Partition function of an Ising spin glass on four fused hexagons

Spins σ = ±1 on sites a to p have H = −ΣJσσ′ over 19 bonds.
J = 1: bc, cd, ch, ej, fg, gh, gl, ij, jk, kp, mn, no, op
J = −1: ab, af, de, hi, in, lm
Bound ln Z at kT = 2.

Bounds are rounded outwards (lower ones down, upper ones up), and the gaps between them come from the printed numbers.

As a trial state, keep only the tree ab, af, bc, cd, ch, de, ej, fg, gl, ij, jk, lm, mn, no, op. Correlations multiply along it, with t = tanh(1/2) = 0.4621, so the other bonds' J⟨σσ⟩ are: gh via fabc, t⁵; hi via cdej, t⁵; in via jedcbafglm, −t¹¹; kp via jedcbafglmno, t¹³. Gibbs–Bogoliubov adds (2t⁵ − t¹¹ + t¹³)/T to 16 ln 2 + 15 ln cosh(1/2), so ln Z ≥ 12.913. Retuning the tree's correlations gives 12.916, with ch moving most, to 0.50.

If a random tree contains each bond with probability ρ, then H is the mean of tree models with couplings J/ρ, and convexity bounds ln Z from above. With the two trees
ab, af, bc, cd, de, ej, fg, hi, ij, in, jk, kp, lm, mn, op
af, bc, cd, ch, de, fg, gh, gl, hi, ij, in, jk, mn, no, op
equally likely, ln Z ≤ 16 ln 2 + 4 ln cosh(1) + 11 ln cosh(1/2) ≤ 14.147. Over all 1,092 spanning trees, ρ is the effective resistance: 194/273 on ch, gh, ij, in; 5/7 on hi; 74/91 on cd, de, ej, gl, lm, mn; 32/39 on ab, af, bc, fg, jk, kp, no, op. That gives 13.925.

Any n sites can hold Σρ ≤ n − 1, and within that limit the best ρ evens out |J|/ρ. The densest part is the whole graph, with Σ|J| = 19 for 15 tree bonds. So ln Z ≤ 16 ln 2 + 15 ln cosh(19/30) ≤ 13.917, whatever the signs.

Splitting Z by the relative signs of some spins merges them into one, which feels the sum of their fields. Each line bounds one branch's ln Z with its own best ρ, after any constant ΣJσσ′/T among the merged spins.
b = d: field −a + 2c − e; 15 ln 2 + ln cosh(1) + 13 ln cosh(17/26) ≤ 13.432
b = −d: field −a + e; 15 ln 2 + 13 ln cosh(8/13) + ln cosh(1/2) ≤ 12.838
b = d = a: field 2c − e − f; −1/2 + 14 ln 2 + ln cosh(1) + 12 ln cosh(2/3) ≤ 12.128
b = d = −a: field 2c − e + f; 1/2 + 14 ln 2 + ln cosh(1) + 12 ln cosh(2/3) ≤ 13.128
b = −d = a: field e − f; −1/2 + 14 ln 2 + 12 ln cosh(5/8) + ln cosh(1/2) ≤ 11.530
b = −d = −a: field e + f; 1/2 + 14 ln 2 + 12 ln cosh(5/8) + ln cosh(1/2) ≤ 12.530
b = d = a = e: field 2c − f + j; −1 + 13 ln 2 + ln cosh(1) + 5 ln cosh(7/10) + 6 ln cosh(2/3) ≤ 10.826
b = d = a = −e: field 2c − f − j; 13 ln 2 + ln cosh(1) + 5 ln cosh(7/10) + 6 ln cosh(2/3) ≤ 11.826
b = d = −a = e: field 2c + f + j; 13 ln 2 + ln cosh(1) + 5 ln cosh(7/10) + 6 ln cosh(2/3) ≤ 11.826
b = d = −a = −e: field 2c + f − j; 1 + 13 ln 2 + ln cosh(1) + 5 ln cosh(7/10) + 6 ln cosh(2/3) ≤ 12.826
b = −d = a = e: field −f + j; 13 ln 2 + 11 ln cosh(7/11) + ln cosh(1/2) ≤ 11.223
b = −d = a = −e: field −f − j; −1 + 13 ln 2 + 11 ln cosh(7/11) + ln cosh(1/2) ≤ 10.223
b = −d = −a = e: field f + j; 1 + 13 ln 2 + 11 ln cosh(7/11) + ln cosh(1/2) ≤ 12.223
b = −d = −a = −e: field f − j; 13 ln 2 + 11 ln cosh(7/11) + ln cosh(1/2) ≤ 11.223
The table sums Z over these branches and those of further splits, giving each its own retuned tree for the lower bound. The spins are picked greedily for the upper bound, in an untimed search. Gaps are relative to ln Z − 16 ln 2, which by enumeration is 2.282.
spins merged | ln Z ≥ | ln Z ≤ | gap | time
bd | 12.964 | 13.872 | 40% | 0.2 s
bda | 12.975 | 13.880 | 40% | 0.3 s
bdae | 12.985 | 13.889 | 40% | 0.5 s
bdaek | 13.037 | 13.848 | 36% | 0.8 s
bdaekp | 13.049 | 13.861 | 36% | 2 s
bdaekpf | 13.080 | 13.879 | 35% | 3 s
bdaekpfh | 13.216 | 13.756 | 24% | 4 s

Of four rings of 6 bonds, ghinml and ijkpon are frustrated. Enumeration gives the levels −17 (×2), −15 (×26), −13 (×112), −11 (×480), … and ln Z = 13.372. Bethe's choice ρ = 1 gives 13.373. At other temperatures, without branching, ln Z is bounded as follows.
T | tree ≥ | exact | reweighted ≤
8 | 11.20 | 11.24 | 11.28
4 | 11.55 | 11.68 | 11.84
1 | 18.50 | 19.25 | 20.84
1/2 | 34.77 | 34.92 | 38.79